Bazley's bounds for a two-electron quantum dot

Two electrons in ℝ² have H = ½(p₁² + p₂² + r₁² + r₂²) + V in oscillator units, with V = 8/r at distance r. In effective atomic units that is ω = 1/64. E is the second level with relative angular momentum 3 (a triplet) and an unexcited centre of mass.

Bounds are rounded outwards (lower ones down, upper ones up). Gaps and other percentages come from the printed numbers.

Write the state as f(r) times the free r³ exp(−r²/4). On f, H = 5 + K + V, and means ⟨…⟩ have the weight r⁷ exp(−r²/2). Here Krᵏ = k rᵏ − k(k + 6) rᵏ⁻², so Kr² = −16 + 2r² and Kr⁴ = −40r² + 4r⁴. ⟨Krᵏ⟩ = 0 and ⟨r⟩ = μ = (35/16)√(π/2) ≈ 2.741625 give ⟨r⁻¹⟩ = (1/7)μ, ⟨r²⟩ = 8, ⟨r³⟩ = 9μ, ⟨r⁴⟩ = 80, ⟨r⁵⟩ = 99μ, ⟨r⁶⟩ = 960, ⟨r⁷⟩ = 1287μ, ⟨r⁸⟩ = 13440 and ⟨r⁹⟩ = 19305μ.

K has eigenfunctions f₀ = 1, f₁ = 1 − (1/8)r² and f₂ = 1 − (1/4)r² + (1/80)r⁴, at 0, 2 and 4, and ⟨f₁²⟩ = ⟨1 − (1/4)r² + (1/64)r⁴⟩ = 1 − 2 + 5/4 = 1/4 and ⟨f₂²⟩ = ⟨1 − (1/2)r² + (7/80)r⁴ − (1/160)r⁶ + (1/6400)r⁸⟩ = 1 − 4 + 7 − 6 + 21/10 = 1/10. If P projects on the first n, Schwarz's inequality gives Bazley's V ≥ P(PV⁻¹P)⁻¹P. K plus this smaller operator is an n × n matrix with all other levels untouched, so its levels are lower bounds. V⁻¹ = r/8 needs
⟨f₀|r|f₀⟩ = ⟨r⟩ = μ
⟨f₀|r|f₁⟩ = ⟨r − (1/8)r³⟩ = μ − (9/8)μ = −(1/8)μ
⟨f₁|r|f₁⟩ = ⟨r − (1/4)r³ + (1/64)r⁵⟩ = μ − (9/4)μ + (99/64)μ = (19/64)μ
⟨f₀|r|f₂⟩ = ⟨r − (1/4)r³ + (1/80)r⁵⟩ = μ − (9/4)μ + (99/80)μ = −(1/80)μ
⟨f₁|r|f₂⟩ = ⟨r − (3/8)r³ + (7/160)r⁵ − (1/640)r⁷⟩ = μ − (27/8)μ + (693/160)μ − (1287/640)μ = −(7/128)μ
⟨f₂|r|f₂⟩ = ⟨r − (1/2)r³ + (7/80)r⁵ − (1/160)r⁷ + (1/6400)r⁹⟩ = μ − (9/2)μ + (693/80)μ − (1287/160)μ + (3861/1280)μ = (173/1280)μ.
Normalized, V⁻¹ ≈ [[0.3427, −0.08568, −0.01355], [−0.08568, 0.4070, −0.1185], [−0.01355, −0.1185, 0.4632]], which is inverted before rounding.
For n = 2, inverting and adding K gives [[3.0801, 0.6484], [0.6484, 4.5938]], with second eigenvalue 3.83695 + √(0.75685² + 0.6484²) ≈ 4.834. Merging all its eigenvalues, 2.840 and 4.834, with the untouched 4, 6, … leaves E − 5 ≥ 4.000.
For n = 3, inverting and adding K gives [[3.113, 0.737, 0.280], [0.737, 4.830, 0.746], [0.280, 0.746, 6.358]], with second eigenvalue 4.716 < 6, so E − 5 ≥ 4.716.

From above, ⟨1/r − (1/8)r⟩ = (1/7)μ − (1/8)μ = (1/56)μ and ⟨1/r − (1/4)r + (1/64)r³⟩ = (1/7)μ − (1/4)μ + (9/64)μ = (15/448)μ give the Ritz matrix [[3.1333, 0.7833], [0.7833, 4.9375]], with second eigenvalue 4.0354 + √(0.9021² + 0.7833²) ≈ 5.230. Here are the bounds on E − 5, with gaps relative to V's shift of this level, about 2.72.
n | lower | upper | gap
2 | 4.000 | 5.231 | 45%
3 | 4.7162 | 4.7179 | 0.063%
4 | 4.7162 | 4.7175 | 0.048%
8 | 4.71679 | 4.71695 | 0.0059%
16 | 4.716889 | 4.716906 | 0.00063%
32 | 4.7169015 | 4.7169030 | 5.5×10⁻⁵%
The last step divides the gap by 0.00063/(5.5×10⁻⁵) ≈ 11 ≈ 2^3.5, and 86% of the rest is the lower bound's, measured from the middle of the final enclosure. Even functions miss the cusp f′(0)/f(0) = 8/7. Inner projections and Rayleigh–Ritz on 6 powers of r, odd ones included (30 ms), give 4.7169027819 ≤ E − 5 ≤ 4.7169027892. Altogether 9.7169027819 ≤ E ≤ 9.7169027892.